A lower bound worked in full for ClBF⁻ with B–Cl at 3 Å, (4e, 4o)

The model geometry is Cs, with these bond lengths in Å: B–F 1.35; B–Cl 2.05. Angle: Cl–B–F 101°. From there B–Cl is set to 3 Å, the pieces moving rigidly. H is the Coulomb Hamiltonian of 4 electrons in the 4 natural orbitals of a ¹A′ CASSCF/cc-pVDZ solution, with 14 inner orbitals (12 a′, 2 a″) kept full.

Orbitals (Cs labels; main atomic weights):
1 (a″): F 2pπ
2 (a′): on B; B 2s 78%, B 2p 20%
3 (a″): B 2pπ
4 (a′): B 2p

With E_pq = Σ_σ a†_pσ a_qσ, and leaving out the constant energy of the nuclei and inner orbitals, H = Σ h_pq E_pq + ½ Σ (pq|rs)(E_pq E_rs − δ_qr E_ps). The integrals below, rounded to whole millihartrees (mEh), define this finite model, whose lower bounds say nothing about the continuum. Those not related to them by permutation symmetry are zero.
h₁₁ = −1940, h₂₂ = −1307, h₃₃ = −1138, h₄₄ = −1092, h₁₃ = 60, h₂₄ = 19
(11|11) = 833, (22|22) = 500, (33|33) = 512, (44|44) = 513, (11|22) = 288, (11|33) = 339, (11|44) = 319, (22|33) = 479, (22|44) = 479, (33|44) = 459
(12|12) = 4, (13|13) = 34, (14|14) = 3, (23|23) = 102, (24|24) = 100, (34|34) = 27
(11|13) = −111, (11|24) = −13, (12|14) = −1, (12|23) = 16, (13|22) = 34, (13|24) = 3, (13|33) = 33, (13|44) = 27, (14|34) = 4, (22|24) = 8, (23|34) = 5, (24|33) = 11, (24|44) = 16

Enclose its lowest singlet energy E by a trial state and a certificate short enough to check.

Energy bounds are rounded outwards (lower ones down, upper ones up), and floors on eigenvalues and the certificate's constant are rounded down. Gaps come from the printed energies.

The determinant Φ with occupations |2200⟩ has E₀ = 2h₁₁ + 2h₂₂ + (11|11) + (22|22) + 4(11|22) − 2(12|12) = −4017. These orthogonal functions have its spin:
E₃₂²Φ/2, with coupling to Φ (23|23) = 102, lies −2h₂₂ + 2h₃₃ − (22|22) + (33|33) − 4(11|22) + 4(11|33) + 2(12|12) − 2(13|13) = 494 above it
E₄₂²Φ/2, with coupling to Φ (24|24) = 100, lies −2h₂₂ + 2h₄₄ − (22|22) + (44|44) − 4(11|22) + 4(11|44) + 2(12|12) − 2(14|14) = 569 above it
E₃₁²Φ/2, with coupling to Φ (13|13) = 34
On Φ and these, H − E₀ has the lower triangle [0; 102, 494; 100, 27, 569; 34, 4, 0, 1851]. The coefficients 1, −0.18, −0.16, −0.02 give E ≤ −4017 − 37.1836/1.0584 ≤ −4052.13. Full CI, which is numerically exact, gives E ≤ −4052.213, so the correlation energy E₀ − E is 35.213 mEh.

On 4 electrons, H is a sum over pairs of K = (h + h′)/3 + v, where h and h′ act on the pair's two electrons and v is their repulsion. A singlet has on average 3 singlet and 3 triplet pairs. Each costs at least K's lowest eigenvalue for its spin (the D condition). The normalized pair 11 has 2×(−1940)/3 + 833 = −460.3, and 12 has (−1940 − 1307)/3 + 288 ± 4. Here are K's blocks, as rounded lower triangles, each with a floor on its eigenvalues that was proved by exact elimination.
Singlet 11, 13, 22, 24, 33, 44: [−460.3; −128.7, −653.0; 4.0, 22.6, −371.3; −1.4, 0, 20.3, −220.7; 34.0, 75.0, 102.0, 7.1, −246.7; 3.0, 5.7, 100.0, 31.6, 27.0, −215.0] ≥ −731.5
Singlet 12, 14, 23, 34: [−790.3; −7.7, −688.7; 70.0, 3.0, −234.0; 3.0, 51.0, 22.3, −257.3] ≥ −799.7
Triplet 12, 14, 23, 34: [−798.3; −5.7, −694.7; −38.0, −3.0, −438.0; 3.0, 43.0, −12.3, −311.3] ≥ −802.7
Triplet 13: −721.0
Triplet 24: at least −420.7
So E ≥ −3×799.7 − 3×802.7 = −4807.2, a gap of 2144% of the correlation energy.

Holes give the Q condition. The full shell has the Fock elements F₁₁ = −1940 + 833 + 2×288 − 4 + 2×339 − 34 + 2×319 − 3 = 744, F₂₂ = −1307 + 500 + 2×288 − 4 + 2×479 − 102 + 2×479 − 100 = 1479, F₃₃ = −1138 + 512 + 2×339 − 34 + 2×479 − 102 + 2×459 − 27 = 1765, F₄₄ = −1092 + 513 + 2×319 − 3 + 2×479 − 100 + 2×459 − 27 = 1805, F₁₃ = 84 and F₂₄ = 35, and the energy tr(h + F) = 316. Its 4 holes have −F for h and the same repulsion, and form 3 singlet and 3 triplet pairs.
Singlet 11, 13, 22, 24, 33, 44: [337.0; −196.6, −463.3; 4.0, 22.6, −486.0; −1.4, 0, −5.2, −515.7; 34.0, 7.1, 102.0, 7.1, −664.7; 3.0, 5.7, 100.0, 6.1, 27.0, −690.3] ≥ −737.1
Singlet 12, 14, 23, 34: [−449.0; −25.7, −527.7; 22.0, 3.0, −500.3; 3.0, 3.0, 4.3, −704.0] ≥ −704.2
Triplet 12, 14, 23, 34: [−457.0; −23.7, −533.7; 10.0, −3.0, −704.3; 3.0, −5.0, 5.7, −758.0] ≥ −758.8
Triplet 13: at least −531.4
Triplet 24: at least −715.7
So E ≥ 316 − 3×737.1 − 3×758.8 = −4171.7, a gap of 339%.

Subtracting squares first does better. Let γ_pq = ⟨E_pq⟩ and Γ_pq,rs = Σ_στ ⟨a†_pσ a†_qτ a_sτ a_rσ⟩ = Γ_qp,sr = Γ_rs,pq in a real state, so that ⟨H⟩ = Σ h_pq γ_pq + ½ Σ (pr|qs) Γ_pq,rs. ‖B‖² is ⟨B†B⟩ summed over any spin components, P†_pq = a†_p↑a†_q↓ + a†_q↑a†_p↓ (one term if p = q), and σ_pq = a†_p σ a_q with Pauli's matrices.
s₁ = ‖P†₁₁ − 0.31P†₁₃ + 0.03P†₃₃‖² = 1.1931 − 1.0961γ₁₁ − 0.097γ₃₃ + 0.6386γ₁₃ + 0.5Γ₁₁,₁₁ + 0.0961Γ₁₃,₁₃ + 0.0961Γ₁₃,₃₁ + 0.00045Γ₃₃,₃₃ − 0.62Γ₁₁,₁₃ + 0.03Γ₁₁,₃₃ − 0.0186Γ₁₃,₃₃
s₂ = ‖σ₁₂ + 0.13σ₁₄‖² = 3γ₂₂ + 0.0507γ₄₄ + 0.78γ₂₄ − 2Γ₁₂,₁₂ − Γ₁₂,₂₁ − 0.0338Γ₁₄,₁₄ − 0.0169Γ₁₄,₄₁ − 0.52Γ₁₂,₁₄ − 0.26Γ₁₂,₄₁
s₃ = ‖E₁₂ + 0.3E₂₃ + 0.07E₃₂‖² = 1.0049γ₂₂ + 0.09γ₃₃ + Γ₁₂,₂₁ + 0.0949Γ₂₃,₃₂ + 0.14Γ₁₂,₂₃ + 0.6Γ₁₃,₂₂ + 0.042Γ₂₂,₃₃
s₄ = ‖E₂₄ + 0.16E₄₂‖² = 0.0256γ₂₂ + γ₄₄ + 1.0256Γ₂₄,₄₂ + 0.32Γ₂₂,₄₄
s₅ = ‖E₁₂ + 0.37E₁₄‖² = γ₂₂ + 0.1369γ₄₄ + 0.74γ₂₄ + Γ₁₂,₂₁ + 0.1369Γ₁₄,₄₁ + 0.74Γ₁₂,₄₁
s₆ = ‖σ₃₃‖² = 3γ₃₃ − 3Γ₃₃,₃₃
s₇ = ‖σ₁₃ − 0.61σ₂₂‖² = 1.1163γ₂₂ + 3γ₃₃ − 2Γ₁₃,₁₃ − Γ₁₃,₃₁ − 1.1163Γ₂₂,₂₂ + 2.44Γ₁₂,₂₃ + 1.22Γ₁₂,₃₂
s₈ = ‖E₂₃ − 0.32E₁₂ + 0.18E₃₂‖² = 0.1348γ₂₂ + γ₃₃ + 0.1024Γ₁₂,₂₁ + 1.0324Γ₂₃,₃₂ − 0.1152Γ₁₂,₂₃ − 0.64Γ₁₃,₂₂ + 0.36Γ₂₂,₃₃

In ⟨H⟩ − 452s₁ − 74.8s₂ − 52s₃ − 170.1s₄ − 24s₅ − 42s₆ − 11.6s₇ − 5s₈, these coefficients change:
constant: −1.1931×452 ≥ −539.29
γ₁₁: −1940 + 1.0961×452 ≈ −1444.56
γ₂₂: −1307 − 3×74.8 − 1.0049×52 − 0.0256×170.1 − 24 − 1.1163×11.6 − 0.1348×5 ≈ −1625.63
γ₃₃: −1138 + 0.097×452 − 0.09×52 − 3×42 − 3×11.6 − 5 ≈ −1264.64
γ₄₄: −1092 − 0.0507×74.8 − 170.1 − 0.1369×24 ≈ −1269.18
γ₁₃: 120 − 0.6386×452 ≈ −168.65
γ₂₄: 38 − 0.78×74.8 − 0.74×24 ≈ −38.1
Γ₁₁,₁₁: 416.5 − 0.5×452 = 190.5
Γ₁₂,₁₂: 288 + 2×74.8 = 437.6
Γ₁₂,₂₁: 4 + 74.8 − 52 − 24 − 0.1024×5 ≈ 2.29
Γ₁₃,₁₃: 339 − 0.0961×452 + 2×11.6 ≈ 318.76
Γ₁₃,₃₁: 34 − 0.0961×452 + 11.6 ≈ 2.16
Γ₁₄,₁₄: 319 + 0.0338×74.8 ≈ 321.53
Γ₁₄,₄₁: 3 + 0.0169×74.8 − 0.1369×24 ≈ 0.98
Γ₂₂,₂₂: 250 + 1.1163×11.6 ≈ 262.95
Γ₂₃,₃₂: 102 − 0.0949×52 − 1.0324×5 ≈ 91.9
Γ₂₄,₄₂: 100 − 1.0256×170.1 ≈ −74.45
Γ₃₃,₃₃: 256 − 0.00045×452 + 3×42 ≈ 381.8
Γ₁₁,₁₃: −222 + 0.62×452 = 58.24
Γ₁₁,₃₃: 34 − 0.03×452 = 20.44
Γ₁₂,₁₄: −26 + 0.52×74.8 ≈ 12.9
Γ₁₂,₂₃: 32 − 0.14×52 − 2.44×11.6 + 0.1152×5 ≈ −3.01
Γ₁₂,₃₂: 68 − 1.22×11.6 ≈ 53.85
Γ₁₂,₄₁: −2 + 0.26×74.8 − 0.74×24 ≈ −0.31
Γ₁₃,₂₂: 32 − 0.6×52 + 0.64×5 = 4
Γ₁₃,₃₃: 66 + 0.0186×452 ≈ 74.41
Γ₂₂,₃₃: 102 − 0.042×52 − 0.36×5 ≈ 98.02
Γ₂₂,₄₄: 100 − 0.32×170.1 ≈ 45.57
Sharing each, unrounded, among its equal moments gives new integrals, and a new K.
Singlet 11, 13, 22, 24, 33, 44: [−582.04; 1.43, −582.14; 4.00, 2.83, −557.86; −1.41, 0, 2.33, −560.39; 20.44, 12.86, 98.02, 7.07, −79.50; 3.00, 5.66, 45.57, 13.65, 27.00, −333.12] ≥ −583.73
Singlet 12, 14, 23, 34: [−583.51; −0.06, −582.07; −2.69, 3.00, −392.52; 3.00, 2.89, 9.65, −358.60] ≥ −583.60
Triplet 12, 14, 23, 34: [−588.09; 0.25, −584.03; −0.32, −3.00, −576.33; 3.00, −5.11, 0.35, −412.60] ≥ −588.18
Triplet 13: at least −586.47
Triplet 24: at least −411.49
So E ≥ −539.29 − 3×583.73 − 3×588.18 = −4055.02, a gap of 8.0%, and with the short trial state −4055.02 ≤ E ≤ −4052.13.

What each square buys, with the weights optimized afresh each time:
square | E ≥ with those up to it | E ≥ with all but it
s₁ | −4265 | −4375
s₂ | −4178.6 | −4265
s₃ | −4078.4 | −4088.4
s₄ | −4075.6 | −4064.1
s₅ | −4067.8 | −4065.1
s₆ | −4062.1 | −4065.7
s₇ | −4056.1 | −4061.8
s₈ | −4054.7 | −4056.1

A semidefinite program over all squares of aa, a†a† and a†a (DQG) certifies −4052.249 (a gap of 0.10%, in 0.02 s). Adding T1 and T2′, the sums of two squares of cubic operators whose three-electron terms cancel, gives −4052.214 (exact but for rounding).